Classical spins with pseudo-dipolar and compass terms on the bcc lattice, with J₁, P₁, J₂ and K₂

The infinite bcc lattice consists of the integer points (x, y, z) with all three coordinates even or all odd, with metric R² = x² + y² + z². Each site has a classical unit vector S in three dimensions, and each pair of class 1 has the energy J₁ S·S′ + P₁(n·S)(n·S′) and each pair of class 2 has the energy J₂ S·S′ + K₂(n·S)(n·S′). For the separation (x, y, z) from S to S′, n is the shortest integer vector along it.

class | R² | example | pairs per site
1 | 3 | (0,0,0) to (1,1,1) | 4
2 | 4 | (0,0,0) to (2,0,0) | 3

Bound the ground-state energy per site, E₀, for (J₁, P₁, J₂, K₂) = (1, 1, −2, 1), (2, 2, 3, 2), (4, −3, 1, −2) and (3, −3, −2, −3).

Decimal bounds are rounded outwards (lower ones down, upper ones up). Gaps come from the printed bounds.

The Luttinger–Tisza method relaxes |S| = 1 on every site to ⟨|S|²⟩ = 1 on average. The energy is then a quadratic form in Fourier modes, so E₀ ≥ min λ(k), where λ is the lowest eigenvalue of Λ = ½ Σ M e^(ik·r), summed over the separations r, with M the matrix of a bond S·MS′. Here k·r = ux + vy + wz. The nonzero upper entries are
Λ(x,x) = 4J₁ cos u cos v cos w + 4P₁ cos u cos v cos w + J₂(cos 2u + cos 2v + cos 2w) + K₂ cos 2u
Λ(x,y) = −4P₁ sin u sin v cos w
Λ(x,z) = −4P₁ sin u cos v sin w
Λ(y,y) = 4J₁ cos u cos v cos w + 4P₁ cos u cos v cos w + J₂(cos 2u + cos 2v + cos 2w) + K₂ cos 2v
Λ(y,z) = −4P₁ cos u sin v sin w
Λ(z,z) = 4J₁ cos u cos v cos w + 4P₁ cos u cos v cos w + J₂(cos 2u + cos 2v + cos 2w) + K₂ cos 2w

Symmetric points of the zone, with some exact eigenvalues, are:
k₁ = (0°, 0°, 0°): 4J₁ + 4P₁ + 3J₂ + K₂ (×3)
k₂ = (180°, 0°, 0°): 3J₂ + K₂ − 4J₁ − 4P₁ (×3)
k₃ = (90°, 90°, 0°): −4P₁ − J₂ − K₂, K₂ − J₂, 4P₁ − J₂ − K₂
k₄ = (90°, 90°, 90°): −3J₂ − K₂ (×3)

For (1, 1, −2, 1), the largest singular value of M is 4 in class 1 and 2 in class 2, so term by term E₀ ≥ −4·4 − 3·2 = −22.
In floating point, λ = 3, −13, −3, 5 at the symmetric points. The least found is −13, at k₂. A grid of N steps along each reciprocal period misses at most B(2π/N)²/8, where B sums bounds on Λ's second derivatives in those phases. With B = 36, the grids N = 8, 64, 8192 (refined only where needed, in interval arithmetic) each have the least λ = −13, and so prove E₀ ≥ −15.8, −13.044, −13.0001, in 0.1 s.
Collinear spins with periods (2,0,0), (0,2,0), (0,0,2), pointing along [0,0,−1] at (0,0,0); [0,0,1] at (1,1,1), have energies per site, coupling by coupling, of (−4, −4, −6, 1) and E = −13. So −13.0001 ≤ E₀ ≤ −13. Relative to the size of the upper bound, the gaps were 69% (terms) and 0.00077% (Luttinger–Tisza, all from the grid and rounding).

For (2, 2, 3, 2), the largest singular value of M is 8 in class 1 and 5 in class 2, so term by term E₀ ≥ −4·8 − 3·5 = −47.
Here λ = 27, −5, −13, −11 at the symmetric points. The least found is −41/3, at k = (90°, 90°, 48.2°). With B = 72, the grids N = 8, 64, 8192 have the least λ = −13.6569, −13.6604, −13.66667, and so prove E₀ ≥ −19.3, −13.748, −13.6667, in 2 s.
Coplanar spins, optimized in the 8-site cell with periods (2,2,0), (2,−2,0), (2,0,4) (directions not listed), have energies (0, −5.65685, −6, −2) and E ≤ −13.6568. So −13.6667 ≤ E₀ ≤ −13.6568. The gaps were 244% (terms) and 0.072% (Luttinger–Tisza).

For (4, −3, 1, −2), the largest singular value of M is 5 in class 1 and 1 in class 2, so term by term E₀ ≥ −4·5 − 3·1 = −23.
Here λ = 5, −3, −11, −1 at the symmetric points. The least found is −11, at k₃. With B = 48, the grids N = 8, 64, 8192 each have the least λ = −11, and so prove E₀ ≥ −14.8, −11.058, −11.0001, in 0.9 s.
Collinear spins with periods (1,1,1), (1,−1,1), (2,0,−2), pointing along [1,0,1] at (0,0,0); [−1,0,−1] at (2,0,0), have energies (0, −12, −1, 2) and E = −11. So −11.0001 ≤ E₀ ≤ −11. The gaps were 109% (terms) and 0.00091% (Luttinger–Tisza, all from the grid and rounding).

For (3, −3, −2, −3), the largest singular value of M is 6 in class 1 and 5 in class 2, so term by term E₀ ≥ −4·6 − 3·5 = −39.
Here λ = −9, −9, −7, 9 at the symmetric points. The least found is −9.7039, at k = (151.5°, 28.5°, 28.5°). With B = 57, the grids N = 8, 64, 8192 have the least λ = −9.0743, −9.7036, −9.7039, and so prove E₀ ≥ −13.5, −9.773, −9.7040, in 1 s. The eigenvector there is linearly polarized.
Coplanar spins, optimized in the 7-site cell with periods (2,0,−2), (0,2,−2), (1,3,3) (directions not listed), have energies (5.92738, −7.15201, −5.25735, −2.62868) and E ≤ −9.1106. So −9.7040 ≤ E₀ ≤ −9.1106. The gaps were 328% (terms) and 6.5% (Luttinger–Tisza).